A renormalized lower bound for a spin-½ chain with XYY, YYX, ZXZ and Z terms

Each site n ∈ ℤ has a spin ½, with Pauli matrices Xₙ, Yₙ, Zₙ, and

H = Σₙ [−XₙYₙ₊₁Yₙ₊₂ − YₙYₙ₊₁Xₙ₊₂ + 1.5 ZₙXₙ₊₁Zₙ₊₂ − 0.25 Zₙ].

Bound the ground-state energy per site, e, by consistent marginals that a matrix-product tensor compresses.

Bounds are rounded outwards (lower ones down, upper ones up). Gaps come from the printed numbers.

Take the matrix-product state with A(↑) = [[7, 2], [−2, −1]] and A(↓) = [[−1, 3], [−3, 6]]. On the entries 11, 12, 22 of a symmetric M, its transfer map M → ΣAMAᵀ is [[50, 22, 13], [−11, −26, 16], [13, −32, 37]], with leading eigenvalue (61 + √3029)/2 ≈ 58.02. Contracting with the left and right fixed points [[0.612, 0.006], [0.006, 0.388]] and [[0.612, −0.006], [−0.006, 0.388]] (shown rounded) gives ⟨XₙYₙ₊₁Yₙ₊₂⟩ = 0.0339, ⟨YₙYₙ₊₁Xₙ₊₂⟩ = 0.0339, ⟨ZₙXₙ₊₁Zₙ₊₂⟩ = −0.9172 and ⟨Zₙ⟩ = 0.3244, so e ≤ −1.524. Bond dimension χ = 48 gives e ≤ −1.706. The best product state found has −0.885, which puts the correlation energy at about 0.821. Gaps to −1.706, in brackets below, are fractions of that.

Minimizing the energy over density matrices of a window whose left and right marginals agree gives e ≥ −2.370 on 3 sites (81%), −2.075 on 4 (45%), −1.846 on 5 (17%), −1.825 on 6 (14%) and −1.731 on 7 (3.0%), the last in 3 s.

Beyond six sites, keep only ω = (1⊗W⊗1)ρ(1⊗W⊗1)ᵀ, of side 4χ², where W sends the inner spins to the product of their matrices: ↑↑ → [[45, 12], [−12, −3]], ↑↓ → [[−13, 33], [5, −12]], ↓↑ → [[−13, −5], [−33, −12]], ↓↓ → [[−8, 15], [−15, 27]], and so on. If R and L multiply in one more spin's matrix on the right and on the left, the next length's ω′ ⪰ 0 has tr_right ω′ = (1⊗R)ω(1⊗R)ᵀ and tr_left ω′ = (L⊗1)ω(L⊗1)ᵀ. The true state meets all these conditions whatever the tensor, so each entry below is a lower bound on e. A column ends when it stalls, closes the gap or grows costly.

sites | side of ρ | the tensor above | a χ = 3 tensor with energy −1.639 | a χ = 4 tensor with energy −1.671
8 | 256 | −1.748 (5.1%), 0.3 s | −1.744 (4.6%), 0.9 s | −1.729 (2.8%), 4 s
12 | 4096 | −1.747 (5.0%), 0.4 s | −1.741 (4.3%), 2 s | −1.725 (2.3%), 15 s
16 | 65536 | −1.747 (5.0%), 0.6 s | −1.741 (4.3%), 4 s | −1.724 (2.2%), 31 s
24 | 2²⁴ | not run | not run | −1.724 (2.2%), 60 s

Compression leaves a gap of 0.018 at best in this table, 1.4 times smaller than the 0.025 of seven full sites. A random χ = 2 tensor gives −1.755 (6.0%) on 12 sites. Altogether −1.724 ≤ e ≤ −1.706. The lower bound comes from the table's entry for 24 sites and χ = 4, and the upper from the state with χ = 48, by separate certificates that are not printed.

uncertified mean | optimum on 24 sites, χ = 4 | a trial state of large χ
XₙYₙ₊₁Yₙ₊₂ | 0.2206 | 0.1957
YₙYₙ₊₁Xₙ₊₂ | 0.2206 | 0.1957
ZₙXₙ₊₁Zₙ₊₂ | −0.8211 | −0.8369
Zₙ | 0.2025 | 0.2396